Is there a gap in a chain that penalizes one entangled pair state?

Each site of an infinite chain has the states |0⟩, |1⟩, |2⟩, and H = Σhᵢ, where hᵢ acts on 2 consecutive sites as P₁ + P₂, with orthogonal projectors on
P₁: |00⟩ − 3|11⟩ − 2|22⟩
P₂: the span of |01⟩, |21⟩
Bound Δ, the infimum of the positive spectrum over all finite defects and domain walls between zero-energy states.

Lower bounds on the levels εₘ are rounded down.

Up to period 3, the repeating pattern on which no term acts is 02.

On 3 sites, h₁+h₂ splits the strings on which it acts into connected classes:
000 011 022 110 220: [[2,−3,−2,−3,−2], [−3,23,6,0,0], [−2,6,4,0,0], [−3,0,0,9,6], [−2,0,0,6,4]]/14, characteristic polynomial x²(x − 1)(196x² − 392x + 69), eigenvalues 0 (×2), (14 − √127)/14, 1, (14 + √127)/14
001 100 111 122 221: [[15,0,−3,0,−2], [0,1,−3,−2,0], [−3,−3,18,6,6], [0,−2,6,4,0], [−2,0,6,0,18]]/14, characteristic polynomial x(x − 1)²(196x² − 392x + 45), eigenvalues 0, (14 − √151)/14, 1 (×2), (14 + √151)/14
002 112 200 211 222: [[1,−3,0,0,−2], [−3,9,0,0,6], [0,0,1,−3,−2], [0,0,−3,23,6], [−2,6,−2,6,8]]/14, characteristic polynomial x²(x − 1)(98x² − 196x + 27), eigenvalues 0 (×2), (14 − √142)/14, 1, (14 + √142)/14
010 (and 7 more with this spectrum): 1

Lower bounds. Let εₘ be the least nonzero level of m consecutive terms with open ends. Terms more than 1 apart commute, so their products are ≥ 0, and ‖h‖ ≤ 1. Squaring the block and adding its translates, as Knabe did, then gives Δ ≥ (mεₘ − 1)/(m − 1), which no length below makes positive. A semidefinite program also looks for a γ for which H² − γH splits into positive m-term pieces and positive distant products, so Δ ≥ γ.
m | largest matrix | εₘ ≥ | in the class of | unknowns in the program | γ | seconds
2 | 5 | 0.1222 | 001 | 3 | fails (≈ −0.73) | 0.02
3 | 15 | 0.0343 | 0012 | 30 | fails (≈ −0.025) | 0.05
4 | 29 | 0.0283 | 00002 | 239 | none | 0.2
5 | 87 | 0.0182 | 001202 | – | not run | 0.09
6 | 181 | 0.0158 | 0000002 | – | not run | 0.3

Upper bounds. H maps a finite defect in such patterns only to other shapes and positions of it, and any positive level among these is at least Δ (z is the Bloch phase per step, tried at ±1). A search of hundreds of defects for low levels gave these examples:
- …0202 1 0202… cannot move. On it H = 1.
- …0202 2 2020…, …2020 0 0202…, …2020 11 2020… and …0202 11 0202… form a closed class, which travels in steps of 2. On it 14H = [[8,−2−2z⁻¹,6,6], [−2−2z,2,−3,−3z], [6,−3,23,0], [6,−3z⁻¹,0,23]]. Its rank is 3 at z = 1, with null vector (1, 2, 0, 0), but 4 at z = −1. So a band rises continuously from zero, as about 0.070 times the squared change in wave number.

Hence Δ = 0, and no block of any length could give a positive bound.